Shooting with a truncated series for a quadratic-plus-quartic potential in three dimensions

(a) A particle in three dimensions has H = −∇² + V with V = r⁴/20 + 9r² (ħ²/2m = 1). E₀ is its lowest energy with angular momentum ℓ = 2. Enclose E₀ with a few terms of a Taylor series.
(b) As in (a), with ℓ = 3.

(a) Writing ψ = r²Yf(r), with Y a spherical harmonic, makes f a radial function in 7 dimensions, with ∇²f = f″ + 6f′/r and weight r⁶.

Solve (H − E)Pφ = 0 by a series P = Σcₙrⁿ with c₀ = 1, and cut it off, leaving (H − E)Pφ = Rφ. If P > 0 and R ≥ 0, Barta's inequality gives E₀ ≥ E. If R ≤ 0 up to a first zero of P, then Pφ cut off there is a trial state, and E₀ ≤ E.

With E = 21 and φ = e^(−3r²/2), n(n + 5)cₙ = (6n − 12)cₙ₋₂ + (1/20)cₙ₋₆. So c₂ = 0/14 = 0 and c₄ = 0/36 = 0. Stopping there,
  P = 1 > 0
  R = r⁴/20 ≥ 0
so E₀ ≥ 21.

With E = 211/10 and φ = e^(−3r²/2), n(n + 5)cₙ = (6n − 121/10)cₙ₋₂ + (1/20)cₙ₋₆. So c₂ = (−1/10)/14 = −1/140 and c₄ = (−17/200)/36 = −17/7200. Stopping there,
  P(6) = 1 − 9/35 − 153/50 < 0
  −R = 17r⁸/144000 + r⁶/2800 + 463r⁴/72000 ≥ 0 up to r = 6
so E₀ ≤ 211/10 = 21.1.

So 21.000 ≤ E₀ ≤ 21.100, a gap of 0.47% of the height above the bottom of the well. Numerically (uncertified) E₀ ≈ 21.0867. On the same scale the lower bound misses it by 0.41%, and the upper by 0.063%.

(b) Writing ψ = r³Yf(r), with Y a spherical harmonic, makes f a radial function in 9 dimensions, with ∇²f = f″ + 8f′/r and weight r⁸.

With E = 27 and φ = e^(−3r²/2), n(n + 7)cₙ = (6n − 12)cₙ₋₂ + (1/20)cₙ₋₆. So c₂ = 0/18 = 0 and c₄ = 0/44 = 0. Stopping there,
  P = 1 > 0
  R = r⁴/20 ≥ 0
so E₀ ≥ 27.

With E = 136/5 and φ = e^(−3r²/2), n(n + 7)cₙ = (6n − 61/5)cₙ₋₂ + (1/20)cₙ₋₆. So c₂ = (−1/5)/18 = −1/90 and c₄ = (−59/450)/44 = −59/19800. Stopping there,
  P(5) = 1 − 5/18 − 1475/792 < 0
  −R = 59r⁸/396000 + r⁶/1800 + 2071r⁴/99000 ≥ 0 up to r = 5
so E₀ ≤ 136/5 = 27.2.

So 27.000 ≤ E₀ ≤ 27.200, a gap of 0.74% of the height above the bottom of the well. Numerically (uncertified) E₀ ≈ 27.1361. On the same scale the lower bound misses it by 0.50%, and the upper by 0.24%.